The Neumann gap of an undecomino

A · B ·
C D E ·
F G H I
J · K ·

With ∂ψ/∂n = 0 on the boundary of these 11 unit squares, the continuum −∇² has λ₁ = 0. Bound λ₂. Where does the comparison with a graph lose?

Bounds are rounded outwards (lower ones down, upper ones up). Widths come from the printed bounds.

Let m be the mean of ψ on a square. Over adjacent pairs, Σ(m − m′)² ≤ ∫|∇ψ|², and the variance within the squares is at most ∫|∇ψ|²/π². Adding the variances between and within them gives 1/λ₂ ≤ 1/a + 1/π², where a is the gap of the squares' graph Laplacian.

Dropping CF and EH leaves a tree. Join every pair of squares by its path. By Cauchy–Schwarz, 11/a is at most the largest total length of the paths through one link.

link | smaller side | sizes | each side's summed distances to it | total length
DG | ABCDE | 5, 6 | 6, 8 | 5×6 + 6×6 + 5×8 = 106
GH | HIK | 3, 8 | 2, 14 | 3×8 + 8×2 + 3×14 = 82
CD | AC | 2, 9 | 1, 17 | 2×9 + 9×1 + 2×17 = 61
DE | BE | 2, 9 | 1, 17 | 2×9 + 9×1 + 2×17 = 61
FG | FJ | 2, 9 | 1, 16 | 2×9 + 9×1 + 2×16 = 59
AC | A | 1, 10 | 0, 26 | 10 + 26 = 36
BE | B | 1, 10 | 0, 26 | 10 + 26 = 36
FJ | J | 1, 10 | 0, 25 | 10 + 25 = 35
HI | I | 1, 10 | 0, 23 | 10 + 23 = 33
HK | K | 1, 10 | 0, 23 | 10 + 23 = 33

So a ≥ 11/106 and λ₂ ≥ 0.102. The full Laplacian has the diagonal (1, 1, 3, 3, 3, 3, 3, 4, 1, 1, 1). With 0.343 taken off it, the pivots are 0.657, 0.657, 1.13, 1.78, 0.572, 0.908, −2.80, 6.46, 0.502, 0.391, 0.0025. Only G's is negative, so a > 0.343 and λ₂ ≥ 0.331. From above, try a bilinear ψ with these corner values:

−20 −21  11  10   ·
−18 −13   6  10   ·
−15  −8   4  15  22
−17 −12  10  18  21
−19 −20  19  18   ·

Summed from A to K, ∫|∇ψ|² = (210 + 76 + 316 + 1504 + 400 + 274 + 1840 + 672 + 172 + 210 + 276)/6 = 2975/3, ∫ψ² = (11760 + 3112 + 6718 + 1012 + 2944 + 6220 + 976 + 5304 + 13078 + 10500 + 9624)/36 = 17812/9 and ∫ψ = −3/4. Without its mean, ψ gives λ₂ ≤ 0.502. On triangles of diameter h, Crouzeix–Raviart elements with Liu's correction, and conforming linear ones, give these lower and upper bounds:

h | edges | lower | upper | width/upper | time
1 | 76 | 0.382 | 0.507 | 25% | 9 ms
1/2 | 284 | 0.413 | 0.462 | 11% | 20 ms
1/4 | 1096 | 0.426 | 0.445 | 4.3% | 30 ms
1/8 | 4304 | 0.4318 | 0.4390 | 1.6% | 0.2 s (also bounding λ₃ to λ₆)

Test each step on an accurate normalized trial state, of energy 0.4353 (uncertified). Its Σ(m − m′)² is 0.338, which is 78% of that energy. Its means carry 96.8% of the norm, and their Rayleigh quotient on the graph is 0.349, against a ≈ 0.343. The largest jumps in m are 0.29 at GH, 0.25 at FG, 0.25 at DE and 0.24 at CD.